Adsorbed layer on the rectangular lattice, with V₁, V₂, V₅, W₁ and W₂

The infinite rectangular lattice consists of the integer points (x, y), with metric R² = x² + 2y². Each site has an occupation n = 0 or 1, and H = Σ V nᵢnⱼ + Σ W nᵢnⱼnₖ, counting each pair once, with couplings labelled by symmetry class. The particles model adatoms on the hollow sites of an fcc(110) face, ignoring any lower symmetry of the substrate. W₁ acts on every image of the right triangle (0,0), (1,0), (0,1) (4 per site). W₂ acts on every image of the straight row (0,0), (1,0), (2,0) (1 per site).

class | R² | example | pairs per site
1 | 1 | (0,0) to (1,0) | 1
2 | 2 | (0,0) to (0,1) | 1
5 | 6 | (0,0) to (2,1) | 2

Bound the least energy per site E₀ at each coverage θ from 0 to 1, for (V₁, V₂, V₅, W₁, W₂) = (8, 9, −7, 2, −1), (10, 1, 2, 2, 1), (20, −8, 2, 6, 1), (20, −5, 19, 7, 11) and (−3, −2, 1, 1, 1).

With spatial averages θ = ⟨n⟩, P = ⟨nᵢnⱼ⟩ and T = ⟨nᵢnⱼnₖ⟩, the energy per site is E = V₁P₁ + V₂P₂ + 2V₅P₅ + 4W₁T₁ + W₂T₂. An inequality that holds in every state of a small cluster can be averaged over all the cluster's symmetry images. That makes it a linear constraint on these moments in any configuration, periodic or not. Below, a, b, c, … are the values on a cluster's sites, in order, and brackets give the classes of their pairs. Coexisting domains of two structures attain the chord between their points (θ, E). Kanamori's method proves a chord to be E₀ by writing E minus the chord as a sum of nonnegative terms.

For (8, 9, −7, 2, −1), E = 8P₁ + 9P₂ − 14P₅ + 8T₁ − T₂. A search of periodic cells suggests these structures, with moments (θ, P₁, P₂, P₅, T₁, T₂):
I: the empty lattice; (0, 0, 0, 0, 0, 0); E = 0
II: particles only where x + 2y ≡ 0 mod 4 (4-site cell); (1/4, 0, 0, 1/4, 0, 0); E = −7/2
III: particles only where x + 2y ≡ 0, 1 mod 4 (4-site cell); (1/2, 1/4, 0, 1/2, 0, 0); E = −5
IV: vacancies only where x + 2y ≡ 0 mod 4 (4-site cell); (3/4, 1/2, 1/2, 3/4, 1/4, 1/4); E = −1/4
V: the full lattice; (1, 1, 1, 1, 1, 1); E = 10

On the pair a (0,0), b (2,1) [in class 5], L₁ = ⟨b(1−a)⟩ = θ − P₅ ≥ 0.
On the straight row a (0,0), b (1,0), c (2,0) [ab, bc in class 1; abc in T₂], ⟨ab(1−c) + bc(1−a)⟩ = 2P₁ − 2T₂, so L₂ = P₁ − T₂ ≥ 0.
Chord I–II is exact, as E + 14θ = 14L₁ + L₂ + 7P₁ + 9P₂ + 8T₁ ≥ 0.
On a (0,0), b (1,0), c (2,0), d (0,1), e (1,1), add these lines, whose means follow the arrows:
  d − (a + b + e) → −2θ
  2bc + ab + de → 4P₁
  ad + be → 2P₂
  −2cd → −2P₅
  ae − bd → 0, in a further class 3, with R² = 3
  abd − (abe + bde) → −T₁
  −2abc → −2T₂
Over 2⁵ states the least sum is −1, so L₃ = 1 − 2θ + 4P₁ + 2P₂ − 2P₅ − T₁ − 2T₂ ≥ 0.
Chord II–III is exact, as E − (−6θ − 2) = 10L₁ + 2L₃ + 5P₂ + 10T₁ + 3T₂ ≥ 0.
On (0,0), (0,1) [in class 2], L₄ = ⟨(1−a)(1−b)⟩ = 1 − 2θ + P₂ ≥ 0.
On a (0,0), b (1,0), c (2,0), d (0,1) [cd in class 5; abc in T₂; abd in T₁], L₅ = ⟨abc(1−d) + ad(1−b)(1−c) + d(1−a)(1−c)⟩ = θ − P₅ − T₁ + T₂ ≥ 0.
On the rectangle a (0,0), b (1,0), c (0,1), d (1,1), add:
  −(a + b + c + d) → −4θ
  abc + abd + acd + bcd → 4T₁
Over 2⁴ states the least sum is −2, so L₆ = 1 − 2θ + 2T₁ ≥ 0.
On a (0,0), b (1,0), c (2,0), d (0,1) [ab, bc in class 1; ad in 2; cd in 5; abc in T₂], L₇ = ⟨ad(1−c) + c(1−a)(1−d) + (1−a)(1−b)(1−c)⟩ = 1 − 2θ + 2P₁ + P₂ − P₅ − T₂ ≥ 0.
Chord III–IV is exact, as E − (19θ − 29/2) = 7L₁ + 5L₄ + 3L₅ + (11/2)L₆ + 4L₇ ≥ 0.
On (0,0), (1,0) [in class 1], L₈ = ⟨(1−a)(1−b)⟩ = 1 − 2θ + P₁ ≥ 0.
On (0,0), (1,0), (0,1) [ab in 1; ac in 2; abc in T₁], L₉ = ⟨a(1−b)(1−c)⟩ = θ − P₁ − P₂ + T₁ ≥ 0.
Chord IV–V is exact, as E − (41θ − 31) = 13L₁ + 16L₄ + L₇ + 14L₈ + 8L₉ ≥ 0.

So at chemical potential μ the ground state has θ = 1/4 for −14 < μ < −6, θ = 1/2 for −6 < μ < 19 and θ = 3/4 for 19 < μ < 41. A linear program at fixed θ also bounds E₀, starting from the range that the one-site moment leaves each term alone (Fréchet's inequalities). The table gives its bound at the θ of II, III and IV as larger clusters are admitted, and the worst gap there, relative to the 53/8 by which III beats a random arrangement with the same θ, which has E = 13/8.

θ | 1/4 | 1/2 | 3/4 | gap
each term alone (Fréchet) | −15/4 | −15/2 | −3/4 | 38%
plus L on ≤ 3 sites | −7/2 | −7 | −1/2 | 30%
plus L on ≤ 4 sites | −7/2 | −5 | −1/4 | 0
plus L on ≤ 5 sites | −7/2 | −5 | −1/4 | 0

For (10, 1, 2, 2, 1), E = 10P₁ + P₂ + 4P₅ + 8T₁ + T₂. The candidates are:
I: θ = 0, E = 0
VI: particles only where x + y ≡ 0 mod 2 (2-site cell); (1/2, 0, 0, 0, 0, 0); E = 0
VII: vacancies only where x + 3y ≡ 0, 2 mod 6 (6-site cell); (2/3, 1/3, 1/3, 1/3, 1/6, 1/6); E = 13/2
VIII: vacancies only where 2x + y ≡ 0 mod 4 (4-site cell); (3/4, 1/2, 1/2, 1/2, 1/4, 1/2); E = 10
IX: vacancies only where 2x + 3y ≡ 0 mod 6 (6-site cell); (5/6, 2/3, 2/3, 2/3, 1/2, 1/2); E = 29/2
V: θ = 1, E = 24

Chord I–VI is exact, as E = 10P₁ + P₂ + 4P₅ + 8T₁ + T₂ ≥ 0.
On the sites of L₁, L₁₀ = ⟨(1−a)(1−b)⟩ = 1 − 2θ + P₅ ≥ 0.
On a (0,0), b (1,0), c (2,0), d (0,1) [ab in 1; cd in 5; abc in T₂; abd in T₁], L₁₁ = ⟨abcd + a(1−b)(1−c)(1−d) + (1−a)(1−c)(1−d)⟩ = 1 − 2θ − P₁ + P₅ + T₁ + T₂ ≥ 0.
Chord VI–VII is exact, as E − (39θ − 39/2) = L₄ + (7/2)L₆ + 11L₈ + 3L₁₀ + L₁₁ ≥ 0.
On a (0,0), b (1,0), c (2,0), d (0,1), e (1,1), f (2,1), add:
  −3(a + c + d + f) → −12θ
  −2(ab + bc + de + ef) → −8P₁
  −2be → −2P₂
  2(af + cd) → 4P₅
  abd + abe + ade + bce + bcf + bde + bef + cef → 8T₁
  2(abc + def) → 4T₂
Over 2⁶ states the least sum is −8, so L₁₂ = 4 − 6θ − 4P₁ − P₂ + 2P₅ + 4T₁ + 2T₂ ≥ 0.
Chord VII–VIII is exact, as E − (42θ − 43/2) = (3/2)L₄ + 3L₆ + 12L₈ + 3L₁₀ + (1/2)L₁₂ ≥ 0.
Chord VIII–IX is exact, as E − (54θ − 61/2) = (15/2)L₄ + 18L₈ + 6L₉ + 3L₁₀ + (1/2)L₁₂ ≥ 0.
On the sites of L₂, L₁₃ = ⟨b(1−a)(1−c)⟩ = θ − 2P₁ + T₂ ≥ 0.
Chord IX–V is exact, as E − (57θ − 33) = 9L₄ + 20L₈ + 8L₉ + 4L₁₀ + L₁₃ ≥ 0.
So θ = 1/2 for 0 < μ < 39, θ = 2/3 for 39 < μ < 42, θ = 3/4 for 42 < μ < 54 and θ = 5/6 for 54 < μ < 57.

For (20, −8, 2, 6, 1), E = 20P₁ − 8P₂ + 4P₅ + 24T₁ + T₂. The candidates are:
I: θ = 0, E = 0
X: particles only where x ≡ 0 mod 3 (3-site cell); (1/3, 0, 1/3, 0, 0, 0); E = −8/3
XI: particles only where x ≡ 0 mod 2 (2-site cell); (1/2, 0, 1/2, 1/2, 0, 0); E = −2
XII: vacancies only at (0,0), (0,1), (0,3), with periods (2,2), (2,−2) (8-site cell); (5/8, 1/4, 1/2, 1/2, 1/8, 1/8); E = 49/8
VIII: θ = 3/4, E = 29/2
IX: θ = 5/6, E = 139/6
V: θ = 1, E = 41

Chord I–X is exact, as E + 8θ = 8L₉ + 28P₁ + 4P₅ + 16T₁ + T₂ ≥ 0.
On the parallelogram a (−1,0), b (0,0), c (0,1), d (1,1) [bc in 2; ad in 5; abc, bcd in T₁], L₁₄ = ⟨abcd + (1−a)(1−c)(1−d) + c(1−a)(1−b)(1−d)⟩ = 1 − 2θ − P₂ + P₅ + 2T₁ ≥ 0.
Chord X–XI is exact, as E − (4θ − 4) = 4L₉ + 4L₁₄ + 24P₁ + 12T₁ + T₂ ≥ 0.
On a (−1,0), b (0,0), c (1,0), d (0,1) [ab, bc in 1; bd in 2; abc in T₂; abd, bcd in T₁], L₁₅ = ⟨abcd + b(1−a)(1−c)(1−d)⟩ = θ − 2P₁ − P₂ + 2T₁ + T₂ ≥ 0.
Chord XI–XII is exact, as E − (65θ − 69/2) = (11/2)L₆ + 25L₈ + 3L₉ + 4L₁₄ + L₁₅ ≥ 0.
On the sites of L₁₂, add:
  −3(a + c + d + f) → −12θ
  −2(ab + bc + de + ef) → −8P₁
  −6be → −6P₂
  2(af + cd) → 4P₅
  3(abe + bce + bde + bef) + abd + ade + bcf + cef → 16T₁
  2(abc + def) → 4T₂
Over 2⁶ states the least sum is −8, so L₁₆ = 4 − 6θ − 4P₁ − 3P₂ + 2P₅ + 8T₁ + 2T₂ ≥ 0.
Chord XII–VIII is exact, as E − (67θ − 143/4) = (21/4)L₆ + (51/2)L₈ + (7/2)L₉ + 3L₁₄ + (1/2)L₁₆ ≥ 0.
Chord VIII–IX is exact, as E − (104θ − 127/2) = (29/2)L₄ + 44L₈ + 22L₉ + 3L₁₀ + (1/2)L₁₂ ≥ 0.
Chord IX–V is exact, as E − (107θ − 66) = 16L₄ + 46L₈ + 24L₉ + 4L₁₀ + L₁₃ ≥ 0.
So θ = 1/3 for −8 < μ < 4, θ = 1/2 for 4 < μ < 65, θ = 5/8 for 65 < μ < 67, θ = 3/4 for 67 < μ < 104 and θ = 5/6 for 104 < μ < 107. At θ = 1/2 the linear program's bound, with Fréchet's inequalities always kept, drops from −2 to −3 without L₁₄. No other single L matters there.

For (20, −5, 19, 7, 11), E = 20P₁ − 5P₂ + 38P₅ + 28T₁ + 11T₂. The candidates are:
I: θ = 0, E = 0
X: θ = 1/3, E = −5/3
VI: θ = 1/2, E = 0
VII: θ = 2/3, E = 145/6
VIII: θ = 3/4, E = 39
IX: θ = 5/6, E = 329/6
V: θ = 1, E = 92

Chord I–X is exact, as E + 5θ = 5L₉ + 25P₁ + 38P₅ + 23T₁ + 11T₂ ≥ 0.
Chord X–VI is exact, as E − (10θ − 5) = 5L₁₄ + 20P₁ + 33P₅ + 18T₁ + 11T₂ ≥ 0.
Chord VI–VII is exact, as E − (145θ − 145/2) = (7/2)L₄ + 31L₈ + (37/2)L₁₀ + 11L₁₁ + (17/2)L₁₄ ≥ 0.
Chord VII–VIII is exact, as E − (178θ − 189/2) = (1/2)L₄ + 3L₆ + 42L₈ + 27L₁₀ + (11/2)L₁₂ ≥ 0.
Chord VIII–IX is exact, as E − (190θ − 207/2) = (13/2)L₄ + 48L₈ + 6L₉ + 27L₁₀ + (11/2)L₁₂ ≥ 0.
Chord IX–V is exact, as E − (223θ − 131) = 23L₄ + 70L₈ + 28L₉ + 38L₁₀ + 11L₁₃ ≥ 0.
So θ = 1/3 for −5 < μ < 10, θ = 1/2 for 10 < μ < 145, θ = 2/3 for 145 < μ < 178, θ = 3/4 for 178 < μ < 190 and θ = 5/6 for 190 < μ < 223. At θ = 1/2 the linear program's bound drops from 0 to −5/3 without L₁₄. No other single L matters there.

For (−3, −2, 1, 1, 1), E = −3P₁ − 2P₂ + 2P₅ + 4T₁ + T₂. The candidates are:
I: θ = 0, E = 0
XIII: particles only where y ≡ 0 mod 2 (2-site cell); (1/2, 1/2, 0, 0, 0, 1/2); E = −1
VIII: θ = 3/4, E = 0
IX: θ = 5/6, E = 1/2
V: θ = 1, E = 2

Chord I–XIII is exact, as E + 2θ = L₉ + L₁₅ + 2P₅ + T₁ ≥ 0.
Chord XIII–VIII is exact, as E − (4θ − 3) = L₉ + (1/2)L₁₀ + (1/2)L₁₂ + (1/2)L₁₄ ≥ 0.
Chord VIII–IX is exact, as E − (6θ − 9/2) = (1/2)L₄ + L₈ + 2L₉ + L₁₀ + (1/2)L₁₂ ≥ 0.
Chord IX–V is exact, as E − (9θ − 7) = 2L₄ + 3L₈ + 4L₉ + 2L₁₀ + L₁₃ ≥ 0.
So θ = 1/2 for −2 < μ < 4, θ = 3/4 for 4 < μ < 6 and θ = 5/6 for 6 < μ < 9.

The searches whose results were kept took 0.9 s.